Li₃H⁹⁺ as a long rectangle: a lower bound from the local energy, built term by term

An electron moves around these fixed nuclei, with positions (x, y, z) in bohr:
  1: charge 1 at (1.32, 0.66, 0)
  2: charge 3 at (1.32, −0.34, 0)
  3: charge 3 at (−0.68, 0.66, 0)
  4: charge 3 at (−0.68, −0.34, 0)
E is the ground-state energy. In atomic units, without the constant repulsion between the nuclei, H = −∇²/2 + V, where V is the sum over the nuclei of −(charge)/(distance from the nucleus). Write Δ for ∇².
A variational calculation with many Gaussians gives E ≈ −10.132 (computed). The task is to prove a lower bound without a basis set.

Terms that are alike share a coefficient, and are written as sums:
  Σ is over all the nuclei
  Σ_A is over nucleus 1
  Σ_B is over nucleus 2
  Σ_C is over nucleus 3
  Σ_D is over nucleus 4
  Σ_K is over the pair (1, 2), 1.0 apart
  Σ_L is over the pair (3, 4), 1.0 apart
  Σ_M is over the pair (1, 3), 2.0 apart
  Σ_N is over the pair (2, 4), 2.0 apart
  Σ_O is over the pair (1, 4), 2.2 apart
Inside a sum, a is the electron's distance from the first nucleus and b from the second. So |∇a| = 1 and Δa = 2/a, and c = ∇a·∇b is the cosine of the angle between the directions to the two nuclei. Also r² = x² + y² + z².

The local energy of φ = exp(−S) is
  W = Hφ/φ = V + ΔS/2 − |∇S|²/2.
For any state ψ, integration by parts gives ⟨ψ|H − W|ψ⟩ = ∫|∇ψ − ψ∇φ/φ|²/2 ≥ 0, so E ≥ inf W (Barta's inequality). Here S must be finite inside the region. It may have cusps, but no kink across a surface, which would add a delta function to W. W is concave in the coefficients of S, so optimizing them is a convex problem with one constraint for each configuration, and only a few constraints are active. Adding a multiple of f to S changes W at the rate Δf/2 − ∇S·∇f. It can raise the best bound by at most its coefficient times the sum of these rates, weighted by the active constraints' Lagrange multipliers. Limits are for ε → 0⁺. Where W diverges, the constraint is that its leading coefficient is not negative, and the rates are those of that coefficient. The rates use the printed coefficients. Multipliers and optimized values are only computed. The multipliers add up to 1, apart from those where W diverges, and negligible ones are left out. “Proved” means that W ≥ the bound was verified for all configurations by interval arithmetic on boxes, with 1/r as a coordinate far away, and with each pole bounded through its coefficient. Proved bounds are rounded down, and the gaps and their percentages come from the bounds and E as printed.

Start with S = α Σ_A(a) + β Σ_B(a) + γ Σ_C(a) + δ Σ_D(a), a product of orbitals on all the nuclei. W's poles at the nuclei must not be negative, so α ≥ 1, β ≥ 3, γ ≥ 3 and δ ≥ 3. But far away all the ∇a are parallel, so |∇S|² tends to at least 100, and the best bound is only −50. S needs each cusp only near its own nucleus.

Each new term comes from a scan of simple ones, with additive constants sized from the variational calculation. Every candidate in turn is added, with all the coefficients roughly optimized, and one is picked by how close its bound comes to the computed E, with a penalty for a long formula. The other candidates shown are sampled afterwards, favouring those that gain, but leaving out any that beat it or nearly tie. Pairs of the candidates shown are tried too, though some may be skipped. A pair is kept only if it looks clearly better than those tried that include the term picked and have no tiny coefficient. The search also tries dropping a term that it added earlier. These tries are reported only when they are adopted.

Round 1. About 460 candidates are tried for a term ηf, including these:
  f = Σ_D(√(0.5 + a²)), Δf = Σ_D(3/√(0.5 + a²) − a²/((0.5 + a²)√(0.5 + a²))).
  f = ln(Σ(exp(−2.5a))), for which, with m for the sum, ∇m = Σ((−2.5 exp(−2.5a))∇a), Δm = Σ((6.25 − 5/a) exp(−2.5a)) and Δf = Δm/m − |∇m|²/m².
  f = Σ_M(ab/(1 + a + b)), Δf = Σ_M(2a/(b(1 + a + b)) + 2b/(a(1 + a + b)) + 2c/(1 + a + b) − 2a(2 + c)/(1 + a + b)² − 2b(2 + c)/(1 + a + b)² + 4ab(1 + c)/(1 + a + b)³).
  f = Σ_K(ab/(1 + a + b)), Δf = Σ_K(2a/(b(1 + a + b)) + 2b/(a(1 + a + b)) + 2c/(1 + a + b) − 2a(2 + c)/(1 + a + b)² − 2b(2 + c)/(1 + a + b)² + 4ab(1 + c)/(1 + a + b)³).
With all the coefficients optimized again:
  f | best η | bound
  Σ_D(√(0.5 + a²)) | −1.5 | −36.8
  ln(Σ(exp(−2.5a))) | −1.2 | −10.6
  Σ_M(ab/(1 + a + b)) | 5.1 | −29.5
  Σ_K(ab/(1 + a + b)) | 3.7 | −39.7
Keep ln(Σ(exp(−2.5a))), so that S = α Σ_A(a) + β Σ_B(a) + γ Σ_C(a) + δ Σ_D(a) + η ln(Σ(exp(−2.5a))).
With η = −1.21, δ = 0.24, γ = 0.39, β = 0.4 and α = −0.24, E ≥ −10.59 is proved, which leaves a gap of 0.46 to the computed E.
At the optimum, the active constraints are:
  (1) (−0.99, 0.1, 0), 0.54 from nucleus 4: multiplier 0.42
  (2) (−0.39, 0.13, 0.27), 0.61 from nucleus 4: multiplier 0.38
  (3) (1.52, −0.26, 0), 0.22 from nucleus 2: multiplier 0.17
  (4) (−0.75, −0.39, 0), 0.086 from nucleus 4: multiplier 0.03

Round 2. About 450 candidates are tried for a term ζf, including these:
  f = z²/(0.5 + r²), Δf = 2/(0.5 + r²) − 14z²/(0.5 + r²)² + 8r²z²/(0.5 + r²)³.
  f = Σ_L(1/(a² + b²)), Δf = Σ_L(−12/(a² + b²)² + 8a²/(a² + b²)³ + 8b²/(a² + b²)³ + 16abc/(a² + b²)³).
  f = ln(Σ_A(exp(−4a)) + 0.03 Σ_B(exp(−4a)) + Σ_C(exp(−4a)) + Σ_D(exp(−4a))).
  f = Σ_B(ln(0.2 + a²)), Δf = Σ_B(6/(0.2 + a²) − 4a²/(0.2 + a²)²).
  f = ln(5 Σ_A(exp(−3a)) + Σ_B(exp(−3a)) + Σ_C(exp(−3a)) + Σ_D(exp(−3a))).
  f = ln(10 Σ_A(exp(−4a)) + Σ_B(exp(−4a)) + Σ_C(exp(−4a)) + Σ_D(exp(−4a))).
  f = Σ_O(1/(0.2 + ab)), Δf = Σ_O(−2a/(b(0.2 + ab)²) − 2b/(a(0.2 + ab)²) − 2c/(0.2 + ab)² + 2a²/(0.2 + ab)³ + 2b²/(0.2 + ab)³ + 4abc/(0.2 + ab)³).
With all the coefficients optimized again:
  f | rates at (1), (2), (3), (4) | weighted sum | best ζ | bound
  z²/(0.5 + r²) | 0.67, −0.54, 0.35, 0.82 | 0.16 | no gain (meaning under about 1% of what is left to gain)
  Σ_L(1/(a² + b²)) | −2.3, 0.35, 0.27, 3.4 | −0.69 | no gain
  ln(Σ_A(exp(−4a)) + 0.03 Σ_B(exp(−4a)) + Σ_C(exp(−4a)) + Σ_D(exp(−4a))) | 3.3, 3.6, −0.14, −32 | 1.8 | 0.12 | −10.458
  Σ_B(ln(0.2 + a²)) | −1.6, 1.3, 4.6, −2.3 | 0.54 | 0.060 | −10.543
  ln(5 Σ_A(exp(−3a)) + Σ_B(exp(−3a)) + Σ_C(exp(−3a)) + Σ_D(exp(−3a))) | 1.5, 2.0, −0.98, −22 | 0.56 | 0.42 | −10.418
  ln(10 Σ_A(exp(−4a)) + Σ_B(exp(−4a)) + Σ_C(exp(−4a)) + Σ_D(exp(−4a))) | 3.3, 3.9, −0.30, −31 | 1.9 | 0.16 | −10.425
  Σ_O(1/(0.2 + ab)) | 1.9, 0.54, 0.59, −32 | 0.14 | no gain
Keep ln(5 Σ_A(exp(−3a)) + Σ_B(exp(−3a)) + Σ_C(exp(−3a)) + Σ_D(exp(−3a))), so that S = α Σ_A(a) + β Σ_B(a) + γ Σ_C(a) + δ Σ_D(a) + η ln(Σ(exp(−2.5a))) + ζ ln(5 Σ_A(exp(−3a)) + Σ_B(exp(−3a)) + Σ_C(exp(−3a)) + Σ_D(exp(−3a))).
With ζ = 0.42, η = −1.74, δ = 0.3, γ = 0.25, β = 0.03 and α = 0.11, E ≥ −10.43 is proved, which leaves a gap of 0.30.
At the optimum, the active constraints are:
  (1) (−0.37, 0.09, 0.29), 0.60 from nucleus 4: multiplier 0.5
  (2) (−0.88, −0.44, 0), 0.22 from nucleus 4: multiplier 0.24
  (3) (0.14, 0.38, 0), 0.87 from nucleus 3: multiplier 0.1
  (4) (−0.8, 0.75, 0), 0.15 from nucleus 3: multiplier 0.09
  (5) (−1.01, −0.13, 0), 0.39 from nucleus 4: multiplier 0.07
  (6) (1.32 + ε, −0.34, 0), on nucleus 2: εW → β − 2.29η − 2.39ζ − 3 (to three digits), multiplier 0.037

Round 3. About 450 candidates are tried for a term κf, including these:
  f = ln(Σ(1/(0.2 + a)²)), for which, with m for the sum, ∇m = Σ((−2/(0.2 + a)³)∇a), Δm = Σ(6/(0.2 + a)⁴ − 4/(a(0.2 + a)³)) and Δf = Δm/m − |∇m|²/m².
  f = Σ_L(1/(a + b)), Δf = Σ_L(−2/(a(a + b)²) − 2/(b(a + b)²) + 4(1 + c)/(a + b)³).
  f = ln(Σ_A(exp(−4a)) + Σ_B(exp(−4a)) + Σ_C(exp(−4a)) + 0.7 Σ_D(exp(−4a))).
  f = Σ_K(b/(1 + a)), Δf = Σ_K(2/(b(1 + a)) − 2b/(a(1 + a)²) − 2c/(1 + a)² + 2b/(1 + a)³).
With all the coefficients optimized again:
  f | rates at (1), (2), (3), (4), (5), (6) | weighted sum | best κ | bound
  ln(Σ(1/(0.2 + a)²)) | 2.4, 2.3, 1.2, −7.2, 3.7, −9.6 | 1.1 | 0.0082 | −10.413
  Σ_L(1/(a + b)) | 0.58, 1.7, 0.75, 0.90, 0.52, 0 | 0.89 | 0.071 | −10.361
  ln(Σ_A(exp(−4a)) + Σ_B(exp(−4a)) + Σ_C(exp(−4a)) + 0.7 Σ_D(exp(−4a))) | 4.1, −3.1, 5.6, −12, 2.3, −3.9 | 0.80 | 0.092 | −10.376
  Σ_K(b/(1 + a)) | 0.18, −0.20, 0.17, −0.43, −0.29, 0.50 | 0.019 | no gain
Keep Σ_L(1/(a + b)), so that S = α Σ_A(a) + β Σ_B(a) + γ Σ_C(a) + δ Σ_D(a) + η ln(Σ(exp(−2.5a))) + ζ ln(5 Σ_A(exp(−3a)) + Σ_B(exp(−3a)) + Σ_C(exp(−3a)) + Σ_D(exp(−3a))) + κ Σ_L(1/(a + b)).
With κ = 0.07, ζ = 0.36, η = −1.65, δ = 0.35, γ = 0.33, β = 0.12 and α = 0.025, E ≥ −10.37 is proved, which leaves a gap of 0.24.
At the optimum, the active constraints are:
  (1) (−0.9, 0, 0), 0.40 from nucleus 4: multiplier 0.41
  (2) (0.12, 0.41, 0), 0.84 from nucleus 3: multiplier 0.22
  (3) (−0.34, 0.1, 0.34), 0.65 from nucleus 4: multiplier 0.15
  (4) (−0.88, −0.45, 0), 0.23 from nucleus 4: multiplier 0.14
  (5) (1.47, −0.36, 0), 0.15 from nucleus 2: multiplier 0.08

Round 4. About 450 candidates are tried for a term νf, including these:
  f = ln(Σ_A(exp(−1.5a)) + Σ_B(exp(−1.5a)) + Σ_C(exp(−1.5a)) + 0.03 Σ_D(exp(−1.5a))).
  f = Σ_M(ab/(a + b)), Δf = Σ_M(2a/(b(a + b)) + 2b/(a(a + b)) + 2c/(a + b) − 2a(2 + c)/(a + b)² − 2b(2 + c)/(a + b)² + 4ab(1 + c)/(a + b)³).
  f = Σ_M(ln(a + b)), Δf = Σ_M(2/(a(a + b)) + 2/(b(a + b)) − 2(1 + c)/(a + b)²).
  f = ln(Σ_A(exp(−1.5a)) + Σ_B(exp(−1.5a)) + Σ_C(exp(−1.5a)) + 1.5 Σ_D(exp(−1.5a))).
  f = Σ_N(b/(1 + a)), Δf = Σ_N(2/(b(1 + a)) − 2b/(a(1 + a)²) − 2c/(1 + a)² + 2b/(1 + a)³).
  f = ln(Σ_A(exp(−1.5a)) + Σ_B(exp(−1.5a)) + 0.5 Σ_C(exp(−1.5a)) + Σ_D(exp(−1.5a))).
With all the coefficients optimized again:
  f | rates at (1), (2), (3), (4), (5) | weighted sum | best ν | bound
  ln(Σ_A(exp(−1.5a)) + Σ_B(exp(−1.5a)) + Σ_C(exp(−1.5a)) + 0.03 Σ_D(exp(−1.5a))) | −1.3, −0.32, 0.024, 2.9, −2.8 | −0.42 | −0.050 | −10.353
  Σ_M(ab/(a + b)) | 0.702, −0.188, −0.135, −1.18, −0.516 | 0.020 | no gain
  Σ_M(ln(a + b)) | −0.0343, 1.08, 0.477, −1.46, −1.15 | −0.0013 | no gain
  ln(Σ_A(exp(−1.5a)) + Σ_B(exp(−1.5a)) + Σ_C(exp(−1.5a)) + 1.5 Σ_D(exp(−1.5a))) | −0.67, 0.50, 0.66, −0.35, −2.4 | −0.31 | −0.66 | −10.280
  Σ_N(b/(1 + a)) | 0.28, −0.65, −0.16, 0.24, −6.8 | −0.56 | −0.16 | −10.345
  ln(Σ_A(exp(−1.5a)) + Σ_B(exp(−1.5a)) + 0.5 Σ_C(exp(−1.5a)) + Σ_D(exp(−1.5a))) | −0.61, −0.054, 0.54, −0.37, −2.6 | −0.44 | −0.48 | −10.295
Keep ln(Σ_A(exp(−1.5a)) + Σ_B(exp(−1.5a)) + Σ_C(exp(−1.5a)) + 1.5 Σ_D(exp(−1.5a))), so that S = α Σ_A(a) + β Σ_B(a) + γ Σ_C(a) + δ Σ_D(a) + η ln(Σ(exp(−2.5a))) + ζ ln(5 Σ_A(exp(−3a)) + Σ_B(exp(−3a)) + Σ_C(exp(−3a)) + Σ_D(exp(−3a))) + κ Σ_L(1/(a + b)) + ν ln(Σ_A(exp(−1.5a)) + Σ_B(exp(−1.5a)) + Σ_C(exp(−1.5a)) + 1.5 Σ_D(exp(−1.5a))).
With ν = −0.7, κ = 0.11, ζ = 0.43, η = −1.44, δ = 0.164, γ = 0.306, β = 0.1 and α = −0.047, E ≥ −10.285 is proved, which leaves a gap of 0.15.

So far, S = −0.047 Σ_A(a) + 0.1 Σ_B(a) + 0.306 Σ_C(a) + 0.164 Σ_D(a) − 1.44 ln(Σ(exp(−2.5a))) + 0.43 ln(5 Σ_A(exp(−3a)) + Σ_B(exp(−3a)) + Σ_C(exp(−3a)) + Σ_D(exp(−3a))) + 0.11 Σ_L(1/(a + b)) − 0.7 ln(Σ_A(exp(−1.5a)) + Σ_B(exp(−1.5a)) + Σ_C(exp(−1.5a)) + 1.5 Σ_D(exp(−1.5a)))
gives E ≥ −10.285. The gap is 1.5% of the binding energy, −E.

The search went further. Those steps are left out, as each gained little or was not proved, but they did lead to a better bound. The best one proved is E ≥ −10.255, which leaves a gap of 0.12, and comes from
  S = −0.034 Σ_A(a) + 0.1 Σ_B(a) + 0.32 Σ_C(a) + 0.22 Σ_D(a) − 1.19 ln(Σ(exp(−2.5a))) + 0.35 ln(5 Σ_A(exp(−3a)) + Σ_B(exp(−3a)) + Σ_C(exp(−3a)) + Σ_D(exp(−3a))) − 1.7 ln(Σ_A(exp(−1.5a)) + Σ_B(exp(−1.5a)) + Σ_C(exp(−1.5a)) + 1.5 Σ_D(exp(−1.5a))) − 0.18 Σ_L(ln(a + b)) + 0.7 ln(Σ_A(exp(−1.5a)) + Σ_B(exp(−1.5a)) + 0.5 Σ_C(exp(−1.5a)) + Σ_D(exp(−1.5a))).